A biaxial molecular magnet of spin 9/2 in a field along its hard axis: bounds from sums of squares

A giant spin has the anisotropy D S_z² + E′(S_x² − S_y²), with D = 1 and E′ = −0.3, so that x is its easy axis and z its hard one. The Zeeman field is (0, 0, 1). On the 10 states of S = 9/2, with [S_x, S_y] = iS_z,
H = −0.3 S_x² + 0.3 S_y² + S_z² − S_z.
Bound the lowest eigenvalue E.

Bounds are rounded outwards (lower ones down, upper ones up). Gaps and percentages come from the printed numbers, unless stated otherwise.

A coherent state along the unit vector n has ⟨S_x²⟩ = 18 n_x² + 2.25, so ⟨H⟩ = −5.4 n_x² + 5.4 n_y² + 18 n_z² − 4.5 n_z + 2.25. At n = (√0.99, 0, 0.1), E ≤ −3.366. At the unrounded minimum the curvatures of ⟨H⟩/S are 4.8000 and 10.304, so harmonic fluctuations would lower its −3.3663 by (√10.304 − √4.8000)²/4, to −3.6259 (uncertified). With m the projection on the unrounded best n, the states m = 7/2 and 5/2 lie 7.55 and 13.2 above m = 9/2, and |⟨9/2|H|5/2⟩| ≈ 2.06. Mixing m ≥ 5/2 gives E ≤ −3.6813 and m ≥ 1/2 gives E ≤ −3.7004.

Berezin–Lieb. H is an integral over coherent-state projectors, which resolve the identity, of a function found by S_x → 5.5 n_x and S_x² → 5.5·6 n_x² − 2.75. So E is at least that function's minimum on the sphere. The function is −9.9 n_x² + 9.9 n_y² + 33 n_z² − 5.5 n_z − 2.75. Adding 9.9 (n² − 1) and completing squares, E ≥ −2.75 − 9.9 − 2.75²/42.9 ≥ −12.827.

Real squares. Adding 0.3 times the Casimir S_x² + S_y² + S_z² = 24.75 gives H + 7.425 = 0.6 S_y² + 1.3 S_z² − S_z. Completing each square, E ≥ −7.425 − 0.5²/1.3 ≥ −7.618. Equality would need the sharp values S_y = 0 and S_z ≈ 0.385, against ΔS_x ΔS_y ≥ |⟨S_z⟩|/2 ≈ 0.1925. Complex squares A†A, with A linear in the spin, could also use the commutators, but here the best of them give only −7.617.

Diagonalization gives E ≤ −3.712601, which is about 0.346 below the best coherent state's −3.3663. Gaps are shares of that 0.346. The harmonic estimate is too high by 25%. The best sums of squares of polynomials of degree d in the spin give these bounds, beside the (uncertified) moments of their dual solutions. Each row has its own certificate, which isn't printed.
d | operators | E ≥ | gap | ⟨S_x²⟩ | ⟨S_y²⟩ | ⟨S_z²⟩ | ⟨S_z⟩ | time
1 | 4 | −7.616410 | 1128% | 24.60 | 0.001 | 0.15 | 0.38 | 30 ms
2 | 9 | −3.791062 | 23% | 19.61 | 3.77 | 1.36 | 0.40 | 70 ms
3 | 16 | −3.716793 | 1.2% | 19.66 | 3.56 | 1.53 | 0.41 | 0.2 s
4 | 25 | −3.712602 | 0.00029% | 19.67 | 3.55 | 1.54 | 0.41 | 0.5 s
exact | – | −3.712602 | – | 19.67 | 3.55 | 1.54 | 0.41 | –

For other spins, with the linear terms multiplied by S/4.5, the energy, that scale and each method's gap are below. The row S = 9/2 uses the figures above, and the others unrounded ones.
S | E ≤ | scale | Berezin–Lieb | real squares | d = 1 | d = 2
2 | −0.264 | 0.314 | 1407% | 501% | 501% | 8.8%
9/2 | −3.712 | 0.346 | 2634% | 1129% | 1128% | 23%
9 | −19.888 | 0.624 | 2781% | 1264% | 1264% | 12%
18 | −89.873 | 1.21 | 2793% | 1307% | 1307% | 5.7%